Raising a lower bound a few operators at a time: one C–N σ bond and one N–H σ bond of allylamine with its C3–N bond stretched to 2.45 Å, with one electron added

Allylamine (C₃H₇N, SMILES C=CCN, with its heavy atoms numbered from the left), with its C3–N bond stretched from 1.46 to 2.45 Å. Bond lengths in Å: N–H10 1.02. We keep 4 electrons in 4 atom-centred combinations of RHF/6-31G* orbitals, and freeze the other 28. They are 1 = sp(N→H10), 2 = s(H10), 3 = sp(C3→N), 4 = p(N→C3).

Let a_p and b_p remove an up and a down electron from orbital p, and E_pq = a_p†a_q + b_p†b_q. Then H = Σ h_pq E_pq + ½ Σ (pq|rs) (E_pq E_rs − δ_qr E_ps) is defined by these rounded integrals, with h_pq = h_qp and (pq|rs) = (qp|rs) = (rs|pq). Any others are set to zero. That can drop small repulsion integrals, apart from their mean field, which we add to h. With that and the rounding, this H is only a model of the active space. Energies are in millihartree.
h11 = −2127, h22 = −1508, h33 = −1073, h44 = −1819, h12 = −462, h13 = −3, h14 = −99, h23 = −13, h24 = −9, h34 = −86
(11|11) = 943, (11|22) = 527, (11|33) = 243, (11|44) = 662, (22|22) = 795, (22|33) = 194, (22|44) = 384, (33|33) = 605, (33|44) = 289, (44|44) = 669
(12|12) = 17, (14|14) = 63, (24|24) = 7, (34|34) = 8
(11|12) = 5, (11|13) = 2, (11|14) = 8, (11|23) = −3, (11|24) = 3, (11|34) = −21, (22|12) = 33, (22|13) = 2, (22|14) = 2, (22|23) = −9, (22|24) = −19, (22|34) = −2, (33|14) = 14, (33|24) = 11, (33|34) = −12, (44|12) = −12, (44|14) = 22, (44|24) = 13, (44|34) = −11
(12|14) = 2, (12|24) = −3, (12|34) = 2, (13|14) = −5, (14|24) = 2, (14|34) = 3

Here we add one electron, and keep the same orbitals and geometry.

E₀ is the lowest energy of this finite-basis H for N↑ = 3 up and N↓ = 2 down electrons. Write u_p = a_p†a_p and d_p = b_p†b_p for the occupations. ⟨H⟩ is linear in the moments, the expectation values of normal-ordered products, which make up the reduced density matrices (RDMs). As H is real, we can take the state to be real, so that a product and its adjoint have the same moment. Minimizing ⟨H⟩ over all values of the moments that meet a chosen set of necessary conditions is a semidefinite program, and gives a lower bound (the variational 2-RDM method, or bootstrap).

The N-representability conditions that we impose are:
- Sum rules: ⟨(N↑ − 3)X⟩ = ⟨(N↓ − 2)X⟩ = 0, where X is 1, a_p†a_q or b_p†b_q.
- Products of occupations have the moments of some probability distribution over determinants. Any other moment has the box bounds ±0.5.
- The square O†O has ⟨O†O⟩ ≥ 0 for every real combination O of the operators in a chosen basis, so that their moment matrix ⟨A†B⟩ is positive semidefinite. It has a block for each way of changing N↑ and N↓: a†a (with b†b and 1), a†b, b†a, aa, ba, bb, a†a†, a†b†, b†b†, a, b, a† and b†. Complete blocks give the P (pair), Q (hole pair) and G (particle–hole) conditions.

This H is small enough to diagonalize, so we do that first. To make a trial state, we take the main kets of the exact lowest state, and optimize and round their amplitudes. This trial state, which we don't normalize, gives an upper bound. In its kets, pq creates the singlet pair a_p†b_q† + a_q†b_p†, pp creates a_p†b_p†, and a lone p creates a_p†.
ψ = 200|12 44 3⟩ + 175|11 44 3⟩ + 159|22 44 3⟩ − 131|12 33 4⟩ − 129|11 33 4⟩ − 85|22 33 4⟩ + 17|11 33 2⟩ − 15|11 24 3⟩ + 10|11 34 2⟩ − 10|22 33 1⟩ − 9|22 34 1⟩ + 8|14 22 3⟩ − 7|11 22 3⟩ + 7|11 44 2⟩ − 7|14 33 2⟩ − 7|22 44 1⟩
Its energy is U ≈ −4974.028, and its correlation energy, counted from the determinant of its most occupied natural orbitals, is 20. The orbitals hold 1.08, 0.93, 1.29 and 1.70 electrons. By the gap we mean U minus the lower bound, and by a gain or loss a rise or fall of the lower bound. We also solve with complete blocks beforehand, and use that bound and E₀ to judge our progress and decide when to stop.

We start with the operators that act only within orbitals {1, 2}:
Block a†a: 1, u1, a1†a2, a2†a1, u2, d1, b1†b2, b2†b1, d2
Block a†b: a1†b1, a1†b2, a2†b1, a2†b2
Block b†a: b1†a1, b1†a2, b2†a1, b2†a2
Block aa: a2a1
Block ba: b1a1, b2a1, b1a2, b2a2
Block bb: b2b1
Block a†a†: a1†a2†
Block a†b†: a1†b1†, a1†b2†, a2†b1†, a2†b2†
Block b†b†: b1†b2†
Block a: a1, a2
Block b: b1, b2
Block a†: a1†, a2†
Block b†: b1†, b2†
The bound is then −5755.

At each step we look for single operators or small groups that would rule out the current minimizer, and shortlist them, mainly by cheap estimates that use ψ. We try each candidate by solving again, and keep the one that raises the bound most per operator. Those that we show or work through are picked afterwards: the winner, and a sample that favours large gains and violations. Choices are made before rounding, and ties or very near ties are broken arbitrarily. Gains, losses and computed bounds follow from the rounded gaps, so a very small gain or loss shows as zero. Moments, matrix entries, weights and other diagnostics are each rounded from unrounded values, so they can disagree in the last digits, or show as zero when small. Numbers are computed in floating point unless they are called proved. Proved bounds are rounded outwards, and the windows between them come from the printed numbers, as do percentages. By the minimizer we mean the optimal moments, taken near their analytic centre if they aren't unique.

The dual solution is a certificate: it writes ⟨H⟩ as the bound plus nonnegative terms, such as weighted squares. A term's slack is its value in ψ, so the slacks add up to the gap and show where the bound, or ψ, falls short. In a tight certificate, an operator's square can therefore have a large weight only if the operator nearly annihilates ψ. A certificate's split into squares isn't unique, so squares that we quote in different places can come from different splits. In tables, O combines the new operators, and perhaps some already in the basis, so that its square has a negative average at the minimizer.

Step 1. The gap is 781. We try 32 candidates, and show 9.
Slack in each block or other part of the certificate, leaving out any that rounds to zero: box bounds 729, determinants 47, a†a 2, a†b 1, ba 1, a†b† 1.
The off-diagonal moments that lower the minimizer's energy most, relative to ψ, are ⟨b1†b4⟩ = 0.5 (0.02 in ψ; coefficient −198 in ⟨H⟩, counting every term with this moment), ⟨a1†a4⟩ = 0.5 (0.05 in ψ; coefficient −198 in ⟨H⟩) and ⟨a3†a4⟩ = 0.5 (0.00 in ψ; coefficient −172 in ⟨H⟩).
add | O | ⟨O†O⟩ | in ψ | gain
a4†a3 | a4†a3 − 0.7 u1 + 0.7 a1†a2 | −1.4 | 0.02 | 152
a3†a4 | a3†a4 − 0.7 u1 + 0.7 a1†a2 | −1.4 | 0.01 | 152
a3†a4, a4†a3, b4†b3 | b4†b3 − 0.9 u1 + 0.9 a1†a2 + 0.9 a3†a4 + 0.9 a4†a3 | −6.6 | 0.30 | 193
a4†b2 | a4†b2 + 0.7 a1†b2 + 0.7 a2†b1 | −1.4 | 0.01 | 47
b4†a1, b4†a4 | b4†a1 − b4†a4 + 0.7 b1†a1 | −2.8 | 0.56 | 78
b4†a2 | b4†a2 + 0.7 b1†a2 + 0.7 b2†a1 | −1.4 | 0.13 | 46
a2†b4† | a2†b2† − a2†b4† | −1.2 | 0.39 | 33
a4†b4† | a4†b4† + 0.7 a1†b2† + 0.7 a2†b2† | −1.4 | 0.01 | 72
b4 | b1 − 0.9 b2 − 0.8 b4 | −0.77 | 0.42 | 21
We keep a4†a3, which moves an electron from sp(C3→N) to p(N→C3).

Step 2. The gap is 629. We try 33 candidates, and show 14.
(a) The minimizer has ⟨u1a2†a4⟩ = 0.5 (−0.06 in ψ; coefficient 2 in ⟨H⟩), ⟨u2a1†a4⟩ = 0.5 (0.05 in ψ; coefficient 10 in ⟨H⟩), ⟨u1⟩ = 0.53, ⟨u2⟩ = 0.47, ⟨u1u2⟩ = 0.00, ⟨u2u4⟩ = 0.47 and ⟨a1†a2⟩ = 0.49. For O = a4†a2 − 0.7 u1 + 0.7 a1†a2,
⟨O†O⟩ = [⟨u2⟩ − ⟨u2u4⟩] + 0.49⟨u1⟩ + 0.49[⟨u2⟩ − ⟨u1u2⟩] − 1.4⟨u1a2†a4⟩ − 1.4⟨u2a1†a4⟩ − 0.98⟨a1†a2⟩ = 0.00 + 0.26 + 0.23 − 0.70 − 0.70 − 0.48 = −1.39, against 0.03 in ψ.
Adding a4†a2 would constrain ⟨d2a2†a4⟩, ⟨u2a1†a4⟩, ⟨a2†a3⟩, ⟨u4a2†a3⟩ and 2 more, whose box-bound terms have slack 23 + 17 + 5 + 4 + 6 = 55. It gains 81.
(b) The minimizer has ⟨a2†b4†b2a4⟩ = −0.5 (0.01 in ψ; coefficient 14 in ⟨H⟩), ⟨a1†b4†b1a4⟩ = −0.5 (0.00 in ψ; coefficient 126 in ⟨H⟩), ⟨d1⟩ = 0.53, ⟨d2⟩ = 0.47, ⟨d4⟩ = 0.76, ⟨u1d1⟩ = 0.24, ⟨u2d2⟩ = 0.18, ⟨u4d4⟩ = 0.76 and ⟨a1†b2†b1a2⟩ = 0.29. For O = a4†b4 − 0.7 a1†b1 − 0.7 a2†b2,
⟨O†O⟩ = [⟨d4⟩ − ⟨u4d4⟩] + 0.49[⟨d1⟩ − ⟨u1d1⟩] + 0.49[⟨d2⟩ − ⟨u2d2⟩] + 1.4⟨a1†b4†b1a4⟩ + 1.4⟨a2†b4†b2a4⟩ − 0.98⟨a1†b2†b1a2⟩ = 0.00 + 0.14 + 0.14 − 0.70 − 0.70 − 0.28 = −1.40, against 0.01 in ψ.
Adding a4†b4 would constrain ⟨a1†b4†b1a4⟩, ⟨a2†b4†b2a4⟩, ⟨a2†b4†b1a4⟩ and ⟨a1†b4†b2a4⟩, whose box-bound terms have slack 63 + 7 + 2 + 2 = 74. It gains 69.
(c) The minimizer has ⟨a1†a4⟩ = 0.5 (0.05 in ψ; coefficient −198 in ⟨H⟩) and ⟨u4⟩ = 1.00. For O = a4† + 0.6 a1†,
⟨O†O⟩ = [1 − ⟨u4⟩] + 0.36[1 − ⟨u1⟩] − 1.2⟨a1†a4⟩ = 0.00 + 0.17 − 0.60 = −0.43, against 0.10 in ψ.
Adding a4† would constrain ⟨a1†a4⟩, whose box-bound term has slack 12. It gains 39.
Gains from other candidates: a1†a4 → 57; a2†a4 → 40; a4†a1 → 74; a4†a1, b1†b3 and b4†b1 → 203; a4†a1, b1†b4 and b3†b4 → 222; a4†a1, b3†b4 and b4†b1 → 213; b1†b3 → 9; b4†b3 → 33; a4†b1 → 19; a4†b2 → 47; a4†b4† → 72.
We keep a4†a2, which moves an electron from s(H10) to p(N→C3).

Step 3. The gap is 548. We try 31 candidates, and show 9.
Terms with most slack, taking at most one from each block: 126(0.5 + ⟨a1†b4†b1a4⟩) has 63; 126(0.5 + ⟨a1†b1†b4a4⟩) has 62; 43(0.5 − ⟨u2b2†b4⟩) has 22.
(a) The minimizer has ⟨u1b2†b4⟩ = −0.5 (−0.01 in ψ; coefficient 6 in ⟨H⟩), ⟨u1b1†b4⟩ = 0.5 (0.01 in ψ; coefficient 16 in ⟨H⟩), ⟨u1d1⟩ = 0.25, ⟨u1d2⟩ = 0.29, ⟨u1d4⟩ = 0.30 and ⟨u1b1†b2⟩ = 0.27. For O = b4a1 − 0.9 b1a1 + 0.9 b2a1,
⟨O†O⟩ = ⟨u1d4⟩ + 0.81⟨u1d1⟩ + 0.81⟨u1d2⟩ − 1.8⟨u1b1†b4⟩ + 1.8⟨u1b2†b4⟩ − 1.62⟨u1b1†b2⟩ = 0.30 + 0.20 + 0.23 − 0.90 − 0.90 − 0.44 = −1.51, against 0.33 in ψ.
Adding b4a1 would constrain ⟨u1b1†b4⟩, ⟨a1†b4†b2a2⟩ and ⟨a1†b4†b1a2⟩, whose box-bound terms have slack 14 + 3 + 2 = 19. It gains 12.
(b) The minimizer has ⟨a2†b4†b2a4⟩ = −0.5 (0.01 in ψ; coefficient 14 in ⟨H⟩), ⟨u2⟩ = 0.48, ⟨d2⟩ = 0.46, ⟨u2u4⟩ = 0.46 and ⟨d2d4⟩ = 0.46. For O = a4†a2 + b4†b2,
⟨O†O⟩ = [⟨u2⟩ − ⟨u2u4⟩] + [⟨d2⟩ − ⟨d2d4⟩] + 2⟨a2†b4†b2a4⟩ = 0.02 + 0.00 − 1.00 = −0.98, against 0.15 in ψ.
Adding b4†b2 would constrain ⟨u2b2†b4⟩, ⟨d2b1†b4⟩, ⟨a2†b4†b2a4⟩, ⟨a1†b2†b4a2⟩ and ⟨a1†b4†b2a2⟩, whose box-bound terms have slack 22 + 9 + 7 + 3 + 3 = 44. It gains 69.
(c) The minimizer has ⟨a2†b1†b4a4⟩ = −0.5 (0.01 in ψ; coefficient 4 in ⟨H⟩) and ⟨a2†b2†b4a4⟩ = −0.5 (−0.01 in ψ; coefficient 14 in ⟨H⟩). For A = a4†b4†, B = a2†b1† and C = a2†b2†,
⟨A†A⟩ = 1 − ⟨u4⟩ − ⟨d4⟩ + ⟨u4d4⟩ = 0
⟨A†B⟩ = ⟨a2†b1†b4a4⟩ = −0.5, ⟨B†B⟩ = 1 − ⟨u2⟩ − ⟨d1⟩ + ⟨u2d1⟩ = 0.28
⟨A†C⟩ = ⟨a2†b2†b4a4⟩ = −0.5, ⟨B†C⟩ = −⟨b1†b2⟩ + ⟨u2b1†b2⟩ = −0.26, ⟨C†C⟩ = 1 − ⟨u2⟩ − ⟨d2⟩ + ⟨u2d2⟩ = 0.24
So O = A + 0.7B + 0.7C has ⟨O†O⟩ = −1.4, against 0.01 in ψ.
Adding a4†b4† would constrain ⟨a1†b1†b4a4⟩, ⟨a2†b2†b4a4⟩, ⟨a1†b2†b4a4⟩ and ⟨a2†b1†b4a4⟩, whose box-bound terms have slack 62 + 7 + 2 + 2 = 73. It gains 69.
Gains from other candidates: a4†a1 → 46; a4†a1, b4†b1 and b4†b3 → 203; b1†b4 → 55; b4†b3 → 33; b4†a2 → 47; a2†a4† → 17.
We keep b4†b2, which moves an electron from s(H10) to p(N→C3).

Step 4. The gap is 479. We try 31 candidates, and show 8.
Off the diagonal, the energy is lowered most by ⟨b1†b4⟩ = 0.5 (0.02 in ψ; coefficient −198 in ⟨H⟩), ⟨a1†b4†b1a4⟩ = −0.5 (0.00 in ψ; coefficient 126 in ⟨H⟩), ⟨a1†b1†b4a4⟩ = −0.5 (−0.01 in ψ; coefficient 126 in ⟨H⟩) and ⟨a1†a4⟩ = 0.29 (0.05 in ψ; coefficient −198 in ⟨H⟩).
The minimizer has ⟨b1†b4†b3b2⟩ = −0.5 (0.21 in ψ; coefficient 4 in ⟨H⟩), ⟨d1b3†b4⟩ = 0.5 (0.25 in ψ; coefficient −32 in ⟨H⟩), ⟨d1⟩ = 0.54, ⟨d2⟩ = 0.46, ⟨d4⟩ = 0.74, ⟨d1d2⟩ = 0, ⟨d3d4⟩ = 0 and ⟨b1†b2⟩ = 0.49. For O = d1 − b1†b2 − 0.8 b3†b4,
⟨O†O⟩ = ⟨d1⟩ + [⟨d2⟩ − ⟨d1d2⟩] + 0.64[⟨d4⟩ − ⟨d3d4⟩] − 2⟨b1†b2⟩ − 1.6⟨d1b3†b4⟩ + 1.6⟨b1†b4†b3b2⟩ = 0.54 + 0.46 + 0.47 − 0.98 − 0.80 − 0.80 = −1.11, against 0.41 in ψ.
Adding b3†b4 would constrain ⟨u1b3†b4⟩, ⟨b3†b4⟩, ⟨a3†b3†b4a4⟩, ⟨d1b3†b4⟩ and 4 more, whose box-bound terms have slack 9 + 9 + 8 + 7 + 12 = 45. It gains 22.
Other candidates:
add | O | ⟨O†O⟩ | in ψ | gain
a4†a1 | a4†a1 − 0.7 d1 + 0.7 b1†b2 | −1.4 | 0.01 | 48
b4†b3 | b4†b3 − 0.7 u1 + 0.7 a1†a2 + 0.7 a4†a3 | −1.8 | 0.29 | 36
a4†b2 | a4†b2 + 0.8 a1†b2 | −0.68 | 0.081 | 15
a4†b4 | a4†b4 − 0.7 a1†b1 − 0.7 a2†b1 | −1.4 | 0.01 | 63
b4†a2 | b4†a2 + 0.8 b1†a2 | −0.68 | 0.22 | 22
a2†a4† | a1†a2† − a2†a4† | −0.42 | 0 | 18
a4†b4† | a4†b4† + 0.7 a2†b1† + 0.7 a2†b2† | −1.4 | 0.01 | 69
We keep a4†b4†, which puts a pair into p(N→C3).

Step 5. The gap is 410. We try 32 candidates, and show 9.
Terms with most slack: 126(0.5 + ⟨a1†b4†b1a4⟩) has 63; 40(0.5 − ⟨u2b1†b4⟩) has 20; 43(0.5 − ⟨u3a1†a4⟩) has 19.
The minimizer has ⟨d2a1†a3⟩ = −0.5 (−0.01 in ψ; coefficient 4 in ⟨H⟩), ⟨d1a1†a3⟩ = −0.5 (−0.01 in ψ; coefficient 4 in ⟨H⟩), ⟨u1⟩ = 0.54, ⟨d1⟩ = 0.54, ⟨d2⟩ = 0.46, ⟨u1u3⟩ = 0.54 and ⟨d1d2⟩ = 0. For O = a3†a1 + 0.5 d1 + 0.5 d2,
⟨O†O⟩ = [⟨u1⟩ − ⟨u1u3⟩] + 0.25⟨d1⟩ + 0.25⟨d2⟩ + ⟨d1a1†a3⟩ + ⟨d2a1†a3⟩ + 0.5⟨d1d2⟩ = 0.00 + 0.14 + 0.12 − 0.50 − 0.50 + 0.00 = −0.74, against 0.23 in ψ.
Adding a3†a1 would constrain ⟨u2a1†a3⟩, ⟨d2a1†a3⟩ and ⟨d1a1†a3⟩, whose box-bound terms have slack 2 + 1 + 1 = 4. It gains 25.
Other candidates:
add | O | ⟨O†O⟩ | in ψ | gain
a4†a1 | a4†a1 − 0.7 d1 + 0.7 b1†b2 | −1.4 | 0.01 | 47
a4†a1, b4†b1, b4†b3 | a4†a1 + a4†a3 + 0.9 b4†b1 + 0.9 b4†b3 | −4.9 | 0.45 | 199
b3†b1 | b4†b2 − 0.8 b3†b1 | −0.60 | 0.70 | 11
b4†b1 | b4†b1 + 0.9 a1†a2 − 0.8 u1 | −1.4 | 0.19 | 50
a4†b4 | a4†b4 − 0.7 a1†b1 − 0.7 a2†b1 | −1.4 | 0.01 | 62
a2†a4† | a1†a2† − a2†a4† | −0.40 | 0 | 16
a1†b4† | a1†b4† + a4†b4† | −1.6 | 0.09 | 17
a4† | a4† + 0.5 a1† | −0.16 | 0.066 | 16
We keep a4†a1, b4†b1 and b4†b3. The new certificate has b4†b3 in the square of d2 + 0.77 b4†b3 + 0.57 d1 − 1.36 + …, with weight 43, and its cross terms with b4†b3 supply −89 of the coefficient −172 of ⟨b3†b4⟩ in ⟨H⟩.

Step 6. The gap is 210.8. We try 29 candidates, and show 11.
Terms with most slack: 148⟨u1u3u4d1d4⟩ has 23; the square of b4†b2 − 0.85 d2 − 0.82 u2 + 0.76 + … with weight 45 has 15; 26(0.5 − ⟨d4b2†b3⟩) has 13.
(a) The minimizer has ⟨d3a3†a4⟩ = 0.5 (0.00 in ψ; coefficient −24 in ⟨H⟩), ⟨d3a1†a4⟩ = 0.5 (0.02 in ψ; coefficient 28 in ⟨H⟩), ⟨u4a1†a3⟩ = 0.22 (−0.02 in ψ; coefficient −6 in ⟨H⟩), ⟨u1⟩ = 0.59, ⟨u3⟩ = 1, ⟨d3⟩ = 0.36, ⟨u1u4⟩ = 0.50, ⟨u3u4⟩ = 0.91 and ⟨a1†a3⟩ = 0.22. For O = d3 − 0.9 a4†a1 − 0.9 a4†a3,
⟨O†O⟩ = ⟨d3⟩ + 0.81[⟨u1⟩ − ⟨u1u4⟩] + 0.81[⟨u3⟩ − ⟨u3u4⟩] − 1.8⟨d3a1†a4⟩ − 1.8⟨d3a3†a4⟩ + 1.62[⟨a1†a3⟩ − ⟨u4a1†a3⟩] = 0.36 + 0.07 + 0.07 − 0.90 − 0.90 + 0.00 = −1.30, against 0.28 in ψ.
Adding d3 would constrain ⟨d3a1†a4⟩ and ⟨d3a3†a4⟩, whose box-bound terms have slack 8 + 1 = 9. It gains 76.6.
(b) The minimizer has ⟨a1†b3†b4a4⟩ = −0.5 (0.03 in ψ; coefficient 6 in ⟨H⟩) and ⟨a3†b3†b4a4⟩ = −0.5 (0.00 in ψ; coefficient 16 in ⟨H⟩). For A = a4†a1, B = a4†a3 and C = b3†b4,
⟨A†A⟩ = ⟨u1⟩ − ⟨u1u4⟩ = 0.09
⟨A†B⟩ = ⟨a1†a3⟩ − ⟨u4a1†a3⟩ = 0.00, ⟨B†B⟩ = ⟨u3⟩ − ⟨u3u4⟩ = 0.09
⟨A†C⟩ = ⟨a1†b3†b4a4⟩ = −0.5, ⟨B†C⟩ = ⟨a3†b3†b4a4⟩ = −0.5, ⟨C†C⟩ = ⟨d4⟩ − ⟨d3d4⟩ = 0.64
So O = A + B + C has ⟨O†O⟩ = −1.2, against 0.77 in ψ.
Adding b3†b4 would constrain ⟨b3†b4⟩, ⟨a3†b3†b4a4⟩ and ⟨a1†b3†b4a4⟩, whose box-bound terms have slack 10 + 8 + 3 = 21. It gains 23.7.
(c) The minimizer has ⟨a3†b1†b4a4⟩ = −0.5 (0.00 in ψ; coefficient 6 in ⟨H⟩), ⟨u4⟩ = 0.91, ⟨d1⟩ = 0.55, ⟨d4⟩ = 0.64, ⟨u3d1⟩ = 0.55 and ⟨u4d4⟩ = 0.61. For O = a3†b1† + 0.9 a4†b4†,
⟨O†O⟩ = [1 − ⟨u3⟩ − ⟨d1⟩ + ⟨u3d1⟩] + 0.81[1 − ⟨u4⟩ − ⟨d4⟩ + ⟨u4d4⟩] + 1.8⟨a3†b1†b4a4⟩ = 0.00 + 0.05 − 0.90 = −0.85, against 0.002 in ψ.
Adding a3†b1† would constrain ⟨a2†a3⟩, ⟨a3†b1†b4a4⟩ and ⟨d1a2†a3⟩, whose box-bound terms have slack 5 + 3 + 3 = 11. It gains 3.0. The new minimizer satisfies this square mainly by moving ⟨a3†b1†b4a4⟩ from −0.5 to 0.
Gains from other candidates: a3†a1 → 28.7; a3†a2 → 32.4; d4 → 76.6; a1†b3† and a4†b3† → 12.0; a1†b4† → 10.2; b1†b3† → 14.1; b3 and b4 → 17.0; a3† → 15.6.
We keep d3, which counts the down electrons in sp(C3→N).

Step 7. The gap is 134.2. We try 29 candidates, and show 6.
Terms with most slack: 26(0.5 − ⟨d4b2†b3⟩) has 13; 26(0.5 − ⟨u4a2†a3⟩) has 12.
Off the diagonal, the energy is lowered most by ⟨a1†a4⟩ = 0.16 (0.05 in ψ; coefficient −198 in ⟨H⟩), ⟨u4b1†b4⟩ = −0.41 (0.02 in ψ; coefficient 44 in ⟨H⟩), ⟨a3†a4⟩ = 0.10 (0.00 in ψ; coefficient −172 in ⟨H⟩) and ⟨a1†b1†b4a4⟩ = −0.13 (−0.01 in ψ; coefficient 126 in ⟨H⟩).
add | O | ⟨O†O⟩ | in ψ | gain
a1†a4 | b4†b3 + 0.8 a1†a4 − 0.5 | −0.55 | 0.38 | 13.5
a3†a1 | a3†a1 − 0.6 b4†b1 − 0.5 d3 | −0.94 | 0.15 | 27.1
a3†a2 | a3†a2 − 0.5 d1 − 0.5 d2 | −0.75 | 0.23 | 29.9
b3†b4 | a4†a1 + a4†a3 + b3†b4 | −1.1 | 0.77 | 17.8
a4†b1† | a4†b1† + 0.9 a4†b4† | −0.78 | 0.006 | 9.6
a3† | a3† + 0.6 a2† | −0.43 | 0.16 | 14.6
We keep a3†a2, which moves an electron from s(H10) to sp(C3→N). The operator a3†a2 + 0.4 a4†a2 puts an electron into the combination of orbitals φ3 + 0.4φ4 (where φ_p is orbital p), which already holds 1.00 up electrons. So its square averages to only 0.00031 in ψ, against 0.0014 for a3†a2 alone. The new certificate has a3†a2 in the square of a3†a2 + 0.35 a4†a1 + 0.34 a4†a2 − 0.05 d2 + …, with weight 184, and its cross terms with a3†a2 supply all of the coefficient −18 of ⟨d2a2†a3⟩ in ⟨H⟩.

Step 8. The gap is 104.3. We try 29 candidates, and show 8.
add | O | ⟨O†O⟩ | in ψ | gain
a1†a3 | a1†a3 − 0.9 b4†b1 + 0.7 d2 | −0.90 | 0.78 | 9.3
a3†a1 | a3†a1 − 0.7 b4†b1 + 0.5 d2 | −1.0 | 0.18 | 11.9
b3†b2 | b3†b2 − 0.6 u1 + 0.6 b4†b1 − 0.5 u2 | −0.73 | 0.44 | 30.3
b3†b4 | a4†a1 + a4†a3 + 0.9 b3†b4 | −1.1 | 0.63 | 19.2
a3†b4 | a3†b4 + 0.8 a1†b1 | −0.63 | 0.18 | 8.6
a3†b3† | a3†b3† + 0.9 a4†b4† | −0.85 | 0.004 | 8.0
a3†b4† | a3†b4† − 0.9 a1†b1† | −0.74 | 0.14 | 6.5
b1†b3† | b1†b2† + 0.7 b1†b3† | −0.54 | 0.16 | 13.3
We keep b3†b2, which moves an electron from s(H10) to sp(C3→N). The operator b3†b2 + 1.6 b4†b2 puts an electron into the bonding combination of sp(C3→N) and p(N→C3), φ3 + 1.6φ4, which already holds 1.00 down electrons. So its square averages to only 0.010 in ψ, against 0.34 for b3†b2 alone. The new certificate has b3†b2 in the square of b3†b2 + 0.77 b4†b1 + 0.68 b4†b2 + 0.22 d3 − 0.38 + …, with weight 80, and its cross terms with b3†b2 supply all of the coefficient −26 of ⟨b2†b3⟩ in ⟨H⟩.

Step 9. The gap is 74.0. We try 30 candidates, and show 13.
Slack by part: box bounds 53, determinants 1, a†a 14, a†b† 6.
(a) The minimizer has ⟨a1†b3†b1a4⟩ = 0.5 (0.01 in ψ; coefficient −10 in ⟨H⟩), ⟨u1⟩ = 0.58, ⟨u4⟩ = 0.94, ⟨u1d1⟩ = 0.28, ⟨u1d2⟩ = 0.30, ⟨u4d3⟩ = 0.26, ⟨u1b1†b2⟩ = 0.28 and ⟨a1†b3†b2a4⟩ = 0.10. For O = b1†a1 + 0.7 b2†a1 + 0.6 b3†a4,
⟨O†O⟩ = [⟨u1⟩ − ⟨u1d1⟩] + 0.49[⟨u1⟩ − ⟨u1d2⟩] + 0.36[⟨u4⟩ − ⟨u4d3⟩] − 1.4⟨u1b1†b2⟩ − 1.2⟨a1†b3†b1a4⟩ − 0.84⟨a1†b3†b2a4⟩ = 0.30 + 0.14 + 0.24 − 0.39 − 0.60 − 0.08 = −0.39, against 0.28 in ψ.
Adding b3†a4 would constrain ⟨a1†b3†b1a4⟩, whose box-bound term has slack 5. It gains 5.3.
(b) The minimizer has ⟨a1†b1†b4a3⟩ = 0.5 (0.00 in ψ; coefficient −10 in ⟨H⟩), ⟨d2a1†a3⟩ = −0.5 (−0.01 in ψ; coefficient 4 in ⟨H⟩), ⟨u3⟩ = 0.97, ⟨d1⟩ = 0.54, ⟨d2⟩ = 0.46, ⟨u1u3⟩ = 0.55, ⟨d1d4⟩ = 0.34 and ⟨d2b1†b4⟩ = 0.03. For O = a1†a3 − 0.9 b4†b1 + 0.6 d2,
⟨O†O⟩ = [⟨u3⟩ − ⟨u1u3⟩] + 0.81[⟨d1⟩ − ⟨d1d4⟩] + 0.36⟨d2⟩ − 1.8⟨a1†b1†b4a3⟩ + 1.2⟨d2a1†a3⟩ − 1.08⟨d2b1†b4⟩ = 0.42 + 0.16 + 0.17 − 0.90 − 0.60 − 0.03 = −0.78, against 0.72 in ψ.
Adding a1†a3 would constrain ⟨a1†b1†b4a3⟩, ⟨d2a1†a3⟩ and ⟨d1a1†a3⟩, whose box-bound terms have slack 5 + 2 + 2 = 9. It gains 9.3.
(c) The minimizer has ⟨d4⟩ = 0.67 and ⟨u3d4⟩ = 0.67. For O = a3†b4† − 0.9 a1†b1†,
⟨O†O⟩ = [1 − ⟨u3⟩ − ⟨d4⟩ + ⟨u3d4⟩] + 0.81[1 − ⟨u1⟩ − ⟨d1⟩ + ⟨u1d1⟩] − 1.8⟨a1†b1†b4a3⟩ = 0.03 + 0.13 − 0.90 = −0.74, against 0.14 in ψ.
Adding a3†b4† would constrain ⟨a1†b1†b4a3⟩, whose box-bound term has slack 5. It gains 5.7.
Gains from other candidates: a1†a4 → 11.9; a3†a1 → 11.5; u3 → 16.9; a3†a4 → 16.1; u4 → 16.9; b1†b4 → 10.0; b3†b4 → 16.9; a3†b4 → 7.5; a3†b1†, a3†b2† and a3†b4† → 22.6; a4†b1† → 10.1.
We keep u3, which counts the up electrons in sp(C3→N). To see why u3 and the constant go together, note that u3|12 44 3⟩ = |12 44 3⟩. So this ket of ψ is annihilated by u3 − 1. Its square averages to 0.001 in ψ, against 1.0 for u3 alone. The new certificate has u3 in the square of u3 + 0.57 a4†a3 − 0.33 d1 − 1.1 + …, with weight 207.

Step 10. The gap is 57.1. We try 31 candidates, and show 11.
(a) The minimizer has ⟨a3†b3†b4a4⟩ = −0.5 (0.00 in ψ; coefficient 16 in ⟨H⟩), ⟨u3⟩ = 0.99, ⟨u4⟩ = 0.96, ⟨d3⟩ = 0.32, ⟨d4⟩ = 0.68, ⟨u3d3⟩ = 0.31 and ⟨u4d4⟩ = 0.68. For O = a3†b3† + a4†b4†,
⟨O†O⟩ = [1 − ⟨u3⟩ − ⟨d3⟩ + ⟨u3d3⟩] + [1 − ⟨u4⟩ − ⟨d4⟩ + ⟨u4d4⟩] + 2⟨a3†b3†b4a4⟩ = 0.00 + 0.04 − 1.00 = −0.96, against less than 0.01 in ψ.
Adding a3†b3† would constrain ⟨a3†b3†b4a4⟩, whose box-bound term has slack 8. It gains 8.0.
(b) The minimizer has ⟨a1†b4†b1a3⟩ = 0.5 (0.00 in ψ; coefficient −10 in ⟨H⟩), ⟨d1⟩ = 0.54, ⟨u1d1⟩ = 0.26 and ⟨u3d4⟩ = 0.68. For O = a3†b4 + 0.8 a1†b1,
⟨O†O⟩ = [⟨d4⟩ − ⟨u3d4⟩] + 0.64[⟨d1⟩ − ⟨u1d1⟩] − 1.6⟨a1†b4†b1a3⟩ = 0.00 + 0.18 − 0.80 = −0.62, against 0.18 in ψ.
Adding a3†b4 would constrain ⟨a1†b4†b1a3⟩, whose box-bound term has slack 5. It gains 5.8.
(c) The minimizer has ⟨a1†b3†b4a4⟩ = −0.5 (0.03 in ψ; coefficient 6 in ⟨H⟩) and ⟨a3†b3†b4a4⟩ = −0.5 (0.00 in ψ; coefficient 16 in ⟨H⟩). For A = a4†a1, B = a4†a3 and C = b3†b4,
⟨A†A⟩ = ⟨u1⟩ − ⟨u1u4⟩ = 0.04
⟨A†B⟩ = ⟨a1†a3⟩ − ⟨u4a1†a3⟩ = 0.00, ⟨B†B⟩ = ⟨u3⟩ − ⟨u3u4⟩ = 0.04
⟨A†C⟩ = ⟨a1†b3†b4a4⟩ = −0.5, ⟨B†C⟩ = ⟨a3†b3†b4a4⟩ = −0.5, ⟨C†C⟩ = ⟨d4⟩ − ⟨d3d4⟩ = 0.68
So O = A + B + 0.9C has ⟨O†O⟩ = −1.2, against 0.63 in ψ.
Adding b3†b4 would constrain ⟨a3†b3†b4a4⟩ and ⟨a1†b3†b4a4⟩, whose box-bound terms have slack 8 + 3 = 11. It gains 13.9.
Gains from other candidates: a1†a3 → 8.7; a1†a4 → 8.6; a3†a1 → 9.0; a3†a4 → 12.2; b4a4 → 5.5; a3†b2† → 1.9; a3†b4† → 4.7; a4†b1† → 2.4.
We keep b3†b4, which moves an electron from p(N→C3) to sp(C3→N). The operator b3†b4 − 1.6 d3 takes an electron from the antibonding combination of p(N→C3) and sp(C3→N), φ4 − 1.6φ3, which holds only 0.003 down electrons. So its square averages to only 0.010 in ψ, against 0.70 for b3†b4 alone. The new certificate has b3†b4 in the square of d3 + 0.92 d1 − 0.51 b3†b4 − 0.62 + …, with weight 127.

Step 11. The gap is 43.2. We try 30 candidates, and show 6.
Slack by part: box bounds 30.8, determinants 0.5, a†a 8.3, a†b 0.1, bb 0.1, a†b† 3.4.
Terms with most slack: 10(0.5 − ⟨a1†b1†b3a4⟩) has 5; 10(0.5 − ⟨a1†b4†b1a3⟩) has 5; 10(0.5 − ⟨a1†b1†b4a3⟩) has 5.
Off the diagonal, the energy is lowered most by ⟨a1†b1†b4a4⟩ = −0.05 (−0.01 in ψ; coefficient 126 in ⟨H⟩), ⟨a1†a4⟩ = 0.084 (0.055 in ψ; coefficient −198 in ⟨H⟩) and ⟨a1†b4†b1a4⟩ = −0.04 (0.00 in ψ; coefficient 126 in ⟨H⟩).
add | O | ⟨O†O⟩ | in ψ | gain
a1†a3 | a1†a3 − 0.7 b4†b1 + 0.6 d2 − 0.6 d3 | −1.2 | 0.70 | 8.6
a3†a1 | a3†a1 − 0.8 b4†b1 | −0.68 | 0.11 | 10.0
a1†b4, a3†b4, a4†b1 | a3†b4 − 0.8 a4†b1 + 0.5 a1†b4 | −1.2 | 0.10 | 11.9
a3†b1 | a3†b1 − 0.8 a1†b1 | −0.62 | 0.16 | 1.9
b2a3 | b2a1 + 0.7 b2a3 − 0.6 b1a2 | −0.43 | 0.26 | 1.7
a3†b1† | a3†b1† + a4†b4† | −1.0 | <0.01 | 4.9
We keep a3†a1, which moves an electron from sp(N→H10) to sp(C3→N).

Step 12. The gap is 33.2. We try 30 candidates, and show 6.
add | O | ⟨O†O⟩ | in ψ | gain
b1†b3 | a4†a1 − 0.9 b1†b3 | −0.76 | 0.12 | 9.4
b1†b4 | a3†a1 − 0.7 b1†b4 | −0.53 | 0.17 | 11.6
a1†b3, a3†b4, a4†b1 | a4†b1 − 0.8 a3†b4 + 0.6 a1†b3 | −1.4 | 0.04 | 8.9
b3†a4 | b1†a1 + 0.7 b2†a1 + 0.6 b3†a4 | −0.37 | 0.28 | 5.0
a3†b1† | a3†b1† + a4†b4† | −1.0 | <0.01 | 3.0
a3†b4† | a3†b4† − 0.9 a1†b1† | −0.76 | 0.14 | 4.7
We keep b1†b4, which moves an electron from p(N→C3) to sp(N→H10).

Steps 13 to 17, showing only what we keep:
step | gap | add | O | ⟨O†O⟩ | in ψ | gain
13 | 21.61 | b1†b3 | a4†a1 − 0.9 b1†b3 | −0.77 | 0.12 | 9.17
14 | 12.44 | a4†b3 | a4†b3 + 0.8 a1†b1 | −0.62 | 0.17 | 7.23
15 | 5.21 | b2†b4 | b1†b4 + b2†b4 − 0.9 u2 + 0.8 a2†a1 | −0.18 | 0.033 | 1.69
16 | 3.52 | a1†a4 | b1†b4 − b4†b2 − 0.9 b1†b3 + 0.8 b4†b1 + 0.4 b2†b4 + 0.2 a1†a4 | −0.013 | 0.018 | 0.75
17 | 2.774 | b3†b1 | a3†a1 + b3†b2 − 0.9 a4†a3 − 0.9 b3†b1 + 0.2 d3 | −0.028 | 0.020 | 0.503

With 19 operators added, the bound is −4976.299 and the gap is 2.271. We stop here to keep the program small.

If a square averages to −v at the minimizer, forcing it up to zero should raise the bound by about kv²/2, where k is its stiffness. A new operator often gains more than that, since it allows other squares too. One extra solve gives the stiffness of every square: 1/k = gᵀ(∇²Φ)⁻¹g, where g is the gradient of that average with respect to the independent moments, and Φ = −μ Σ log det is the interior-point solver's barrier, summed over the blocks and scalar inequalities, at the central path's point with μ = gap/200. These estimates can be a poor guide, so we leave them out at steps where box bounds account for much of the gap.

To judge what completing one block would gain, we can add up kv²/2 over the negative eigenvectors that it would have at the last minimizer:
block | lowest eigenvalue | Σ kv²/2 | gain
a†a | −0.049 | 0.092 | 1.055
a†b | −0.048 | 0.004 | 1.856
b†a | −0.0063 | <0.001 | 0.406
aa | 0.0032 | 0 | 0.000
ba | −0.0072 | <0.001 | 0.467
bb | −0.0014 | 0.16 | 0.175
a†a† | −0.0027 | 0.28 | 0.245
a†b† | −0.049 | 0.005 | 1.829
b†b† | −0.0014 | 0.16 | 0.175
Completing every block, which gives all of P, Q and G, would leave a gap of 0.148. Adding the T1 and T2 conditions as well, ⟨O†O + OO†⟩ ≥ 0 for every cubic O, would leave 0.068.

To see which of the first 16 choices still matter, we take each out of the final basis in turn:
operators | gain when added | loss if removed now
a4†a3 | 152 | 45.7
a4†a2 | 81 | 56.5
b4†b2 | 69 | 9.38
a4†b4† | 69 | 0.409
a4†a1, b4†b1, b4†b3 | 199 | 56.6
d3 | 76.6 | 53.7
a3†a2 | 29.9 | 12.12
b3†b2 | 30.3 | 12.56
u3 | 16.9 | 11.75
b3†b4 | 13.9 | 8.74
a3†a1 | 10.0 | 14.31
b1†b4 | 11.6 | 8.76
b1†b3 | 9.17 | 1.32
a4†b3 | 7.23 | 0.80
b2†b4 | 1.69 | 0.505
a1†a4 | 0.75 | 0.77

The sum-of-squares certificate for the conditions that we chose, rounded to rational numbers and verified in exact arithmetic, proves E₀ ≥ −4976.299. These are some of its main squares:
weight | operator | slack
417 | d2 + 0.5 u2 + 0.5 b1†b2 − 0.71 + … | 0.16
336 | d1 − 0.5 b1†b2 + 0.49 b2†b1 − 0.3 d3 + … | 0.14
223 | u1 − 0.82 a1†a2 + 0.77 a2†a1 − 0.62 u2 + … | 0.16
191 | b4†b1 − 0.44 b1†b3 + 0.44 b1†b4 + 0.31 b3†b1 + … | 0.24
72 | a1†b1† + 0.71 a1†b2† + 0.52 a4†b4† + 0.42 a2†b2† + … | 0.05
47 | a2†b2 + 0.66 a4†b3 + 0.53 a1†b2 − 0.47 a2†b1 + … | 0.01
The operator d1 − 1.1 b1†b2 takes an electron from the antibonding combination of sp(N→H10) and s(H10), φ1 − 1.1φ2, which holds only 0.011 down electrons. So its square averages to only 0.022 in ψ, against 0.54 for d1 alone.

With the trial state, we have proved −4976.299 ≤ E₀ ≤ −4974.028, a window of 2.271, or 11% of ψ's correlation energy. Our earlier diagonalization gave E₀ ≈ −4974.096, so the lower bound is off by 2.203 and the upper by 0.068.